Charge transfer with six strictly correlated electrons on 6 sites of a square lattice

A finite lattice model has six electrons, at most two per site. The sites are A (0,0), B (1,0), C (1,1), D (1,2), E (0,3), F (1,3):

  A B
    C
    D
  E F

The Coulomb pair energy 100/r is rounded to w = 100, 71, 50, 45, 33, 32 at squared distances r² = 1, 2, 4, 5, 9, 10. A pair on one site has w = 300. For 0 ≤ x ≤ 1 the mean occupations are ρ = A 0.6, B 0.5 + x, C 2 − x, D 1.8 − x, E 0.5 + x, F 0.6. A plan is a mixture of configurations (lists of occupied sites) with these means, and V(x) is the least mean repulsion of any plan.

The pair energies are
    A   B   C   D   E   F
A 300 100  71  45  33  32
B     300 100  50  32  33
C         300 100  45  50
D             300  71 100
E                 300 100
F                     300

Lower bounds. For a potential u on the sites, let c be the least of repulsion minus summed u over the 141 configurations. Averaging over a plan gives V(x) ≥ c + Σ u_i ρ_i(x), a line of slope u_B + u_E − u_C − u_D. Each u below is optimal at the stated x, and a configuration that attains c is in brackets.
1. At x = 0, u = (26, 93, 381, 355, 0, 67) has c = 1302 − 1303 = −1 (ABCCDF) and Σuρ = 1503.3 − 643x, so V ≥ 1502.3 − 643x.
2. At x = 1, u = (0, 232, 233, 33, 173, 7) has c = 1161 − 877 = 284 (ABBCEF) and Σuρ = 732.1 + 139x, so V ≥ 1016.1 + 139x.
3. Lines 1 and 2 cross at x ≈ 0.62, where u = (0, 234, 314, 264, 173, 13) has c = 1263 − 1299 = −36 (ABCCDE) and Σuρ = 1314.5 − 171x, so V ≥ 1278.5 − 171x.
4. Lines 1 and 3 cross at x ≈ 0.47, where u = (26, 89, 340, 290, 0, 39) has c = 1263 − 1085 = 178 (ABCCDE) and Σuρ = 1285.5 − 541x, so V ≥ 1463.5 − 541x.
5. Lines 2 and 3 cross at x ≈ 0.85, where u = (0, 234, 310, 110, 173, 9) has c = 1263 − 1137 = 126 (ABCCDE) and Σuρ = 1026.9 − 13x, so V ≥ 1152.9 − 13x.
6. Lines 1 and 4 cross at x ≈ 0.38, where u = (26, 89, 373, 347, 0, 63) has c = 1302 − 1271 = 31 (ABCCDF) and Σuρ = 1468.5 − 631x, so V ≥ 1499.5 − 631x.
7. Lines 3 and 5 cross at x ≈ 0.79, where u = (0, 234, 310, 260, 173, 9) has c = 1263 − 1287 = −24 (ABCCDE) and Σuρ = 1296.9 − 163x, so V ≥ 1272.9 − 163x.
8. Lines 1 and 6 cross at x ≈ 0.23, where u = (26, 93, 377, 351, 0, 63) has c = 1302 − 1287 = 15 (ABCCDF) and Σuρ = 1485.7 − 635x, so V ≥ 1500.7 − 635x.

Upper bounds. At both ends, and wherever the highest line changes, a plan attains it:
x = 0: 0.4 ACCDDF + 0.3 BCCDDE + 0.1 ABCCDF + 0.1 ACCDDE + 0.1 BCCDEF costs 0.4·1564 + 0.3·1564 + 0.1·1302 + 0.1·1497 + 0.1·1276 = 1502.3.
Lines 1 and 8, x = 1.6/8 = 0.2: 0.3 ACCDDE + 0.3 BCCDEF + 0.2 ABCDDF + 0.1 ABCCDF + 0.1 BCCDDE costs 0.3·1497 + 0.3·1276 + 0.2·1276 + 0.1·1302 + 0.1·1564 = 1373.7.
Lines 8 and 6, x = 1.2/4 = 0.3: 0.4 BCCDEF + 0.2 ABCDDE + 0.2 ACCDDE + 0.1 ABCCDF + 0.1 ABCDDF costs 0.4·1276 + 0.2·1213 + 0.2·1497 + 0.1·1302 + 0.1·1276 = 1310.2.
Lines 6 and 4, x = 36/90 = 0.4: 0.4 ABCDDE + 0.4 BCCDEF + 0.1 ABCCDF + 0.1 ACCDEF costs 0.4·1213 + 0.4·1276 + 0.1·1302 + 0.1·1213 = 1247.1.
Lines 4 and 3, x = 185/370 = 0.5: 0.4 BCCDEF + 0.3 ABCDDE + 0.2 ABCDEF + 0.1 ABCCDE costs 0.4·1276 + 0.3·1213 + 0.2·962 + 0.1·1263 = 1193.
Lines 3 and 7, x = 5.6/8 = 0.7: 0.4 ABCDEF + 0.2 BBCDEF + 0.2 BCCDEE + 0.1 ABCCDE + 0.1 ABCDDE costs 0.4·962 + 0.2·1196 + 0.2·1436 + 0.1·1263 + 0.1·1213 = 1158.8.
Lines 7 and 5, x = 120/150 = 0.8: 0.5 ABCDEF + 0.2 BBCDEE + 0.1 ABCCDE + 0.1 BBCDEF + 0.1 BCCDEE costs 0.5·962 + 0.2·1360 + 0.1·1263 + 0.1·1196 + 0.1·1436 = 1142.5.
Lines 5 and 2, x = 136.8/152 = 0.9: 0.5 ABCDEF + 0.4 BBCDEE + 0.1 ABCCEF costs 0.5·962 + 0.4·1360 + 0.1·1162 = 1141.2.
x = 1: 0.4 ABCDEF + 0.3 BBCDEE + 0.1 ABBCEF + 0.1 ABCDEE + 0.1 BBCEEF costs 0.4·962 + 0.3·1360 + 0.1·1161 + 0.1·1128 + 0.1·1334 = 1155.1.
Mixing neighbouring plans attains it in between, so V is exact throughout. Its greatest sag below its end-to-end chord is 135.7, and relative to that the largest gap was 51% with 2 lines, 7.0% with 3, 6.0% with 4, 1.3% with 5, 0.56% with 6 and 0.20% with 7.

At a kink two potentials are optimal, so their difference stops a combination of counts n from fluctuating:
x | slope | in every optimal plan
0.2 | −643 → −635 | n(ABE) = 2
0.3 | −635 → −631 | n(AEF) = 2
0.4 | −631 → −541 | 19n(D) + 11n(C) + 8n(F) = 49, and also n(CD) = 3
0.5 | −541 → −171 | 199n(E) + 171n(B) = 370
0.7 | −171 → −163 | n(ABE) = 3
0.8 | −163 → −13 | n(D) = 1
0.9 | −13 → 139 | 77n(AE) + 75n(BF) = 304
For any bias b between −541 and −171, V(x) − bx is least at x = 0.5.